Exactly solvable pieces for the mixed-spin (1, 5/2) Heisenberg model on a bond-depleted triangular lattice, J = (1, 1, 1)

Spins 1 (A sites) and 5/2 (B sites) sit on an infinite triangular lattice with 4/9 of its bonds removed. Its 2D cell has three sites (A1, A2, B), and A2(−1,1) is A2 shifted by (−1,1) cells. Each cell's five bonds form three symmetry classes:
class 1, J₁ = 1: A1–A2, A1–A2(−1,1) (making chains)
class 2, J₂ = 1: A1–B(0,1), A2–B (making three-site paths)
class 3, J₃ = 1: A1–A2(−1,0) (making dimers)
H = Σ J Sᵢ·Sⱼ counts each bond once, with ħ = 1. Bound the ground-state energy per site, e.

Decimal bounds are rounded outwards (lower ones down, upper ones up). Gaps and percentages come from the printed numbers.

Let cₖ be the mean of ⟨S·S⟩ over class k. The classes have 2/3, 2/3 and 1/3 bonds per site, so e = (2/3)c₁ + (2/3)c₂ + (1/3)c₃. An operator inequality on a small piece, averaged over its symmetry copies, constrains c₁, c₂ and c₃ in any state. Minimizing e under such constraints gives a lower bound. A piece's sites are numbered as listed, and a sum of spins shares its letter with its quantum number.

Single bonds allow −2 ≤ c₁, c₃ ≤ 1 for spins 1 and 1 and −7/2 ≤ c₂ ≤ 5/2 for spins 1 and 5/2, so e ≥ −13/3, with the optimum c = (−2, −7/2, −2).

Stars.
(a) On the two-arm star {A1, A2(−1,0), B(0,1)}, K = S₂+S₃ and T = S₁+K give S₁·K = (1/2)T(T+1) − (1/2)K(K+1) − 1, with minimum −9/2 at (K, T) = (7/2, 5/2) (next −7/2 at (5/2, 3/2), then −5/2 at (3/2, 1/2)). Its bonds 1–3 (class 2) and 1–2 (class 3) give c₂ + c₃ ≥ −9/2, which the last optimum's −11/2 violates.
(b) On the three-arm star {A1, A2, A2(−1,1), B(0,1)}, K = S₂+S₃+S₄ and T = S₁+K give S₁·K = (1/2)T(T+1) − (1/2)K(K+1) − 1, with minimum −11/2 at (K, T) = (9/2, 7/2) (next −9/2 at (7/2, 5/2), then −7/2 at (5/2, 3/2)). Its bonds 1–2, 1–3 (class 1) and 1–4 (class 2) give 2c₁ + c₂ ≥ −11/2, which the last optimum's −15/2 violates.
By (a) and (b), e = (1/3)(c₂ + c₃) + (1/3)(2c₁ + c₂) ≥ −3/2 − 11/6 = −10/3, now at c = (−1, −7/2, −1).

Trial states give upper bounds.
Point the spins in a plane, with A1 at 0°, A2 at 120°, B at 285°, and turn them by 255° and 270° per cell along the two axes. Then c₁ = (1/2)cos 120° + (1/2)cos 135°, c₂ = (5/2)cos 165° and c₃ = cos 135°, so e ≤ −2.2479.
Put B down and A1 and A2 up, reversing with each step along the first axis. Then 1 of 2, 2 of 2 and 1 of 1 bonds are antiparallel, so c = (0, −5/2, −1) and e ≤ −2.
On each antiparallel bond, with i up and j down, now apply exp(−2iθ SˣᵢSʸⱼ), and write s = sin θ, u = cos θ. These gates commute, and a partner of spin S shortens a site's mean spin by u^(2S). Summing 2S over a site's partners gives m = 9 (A1, A2) and 4 (B). With g = uᵐ⁻¹, a gated bond's ⟨S·S⟩ is multiplied by gᵢgⱼ + s(gᵢ + gⱼ), and any other's by u^(2S) for each partner that its ends don't share:
  c₁ = −(1/2)u¹⁶ + (1/2)u¹⁸ − su⁸
  c₂ = −(5/2)u¹¹ − (5/2)su³ − (5/2)su⁸
  c₃ = −u¹⁶ − 2su⁸
At s = 0.17, c ≈ (−0.1626, −2.9123, −1.0932) and e ≤ −2.4143.
Or isolate the two-arm star {B(0,1), A1, A2(0,1)}, repeated in every cell. Rotation-averaged ground states make all other bonds vanish. On {B(0,1), A1, A2(0,1)}, K = S₂+S₃ and T = S₁+K give S₁·K = (1/2)T(T+1) − (1/2)K(K+1) − 35/8, with minimum −7 at (K, T) = (2, 1/2). So e ≤ (−7)/3 = −7/3 < −2.3333.

Each row keeps the pieces above it, except in the last column. Gaps run from the exact fractions above to the −2.4143 of the gated state, relative to its magnitude.
pieces added | inequalities kept for these pieces (the strongest for each left side) | e ≥ | gap | e ≥ from these and single bonds
single bonds | 6 | −4.3334 | 79% | −4.3334
stars | 9 | −3.3334 | 38% | −3.3334
Of the inequalities kept in all rows together, seven aren't printed above, as no bound in the table needs them.

So −3.3334 ≤ e ≤ −2.4143. The gated state leaves slack 0.4945 in (a) and 2.2625 in (b). Multiplied by 1/3 and 1/3, that is 18% and 82% of the gap of 0.9191. With e ≤ −2.4143, the inequalities above force c₁ ≤ 0.379; c₂ ≤ −0.621.

Varying J₂ alone also uses:
  2c₁ + c₃ ≥ −4, from equal weights on the three-arm star {A1, A2, A2(−1,0), A2(−1,1)}
  2c₁ + c₂ + c₃ ≥ −13/2, from equal weights on the four-arm star {A1, A2, A2(−1,0), A2(−1,1), B(0,1)}
The bound is then a broken line:
J₂ | optimal c | e ≥
0 to 1/2 | (−1, −5/2, −2) | −4/3 − (5/3)J₂
1/2 to 2 | (−1, −7/2, −1) | −1 − (7/3)J₂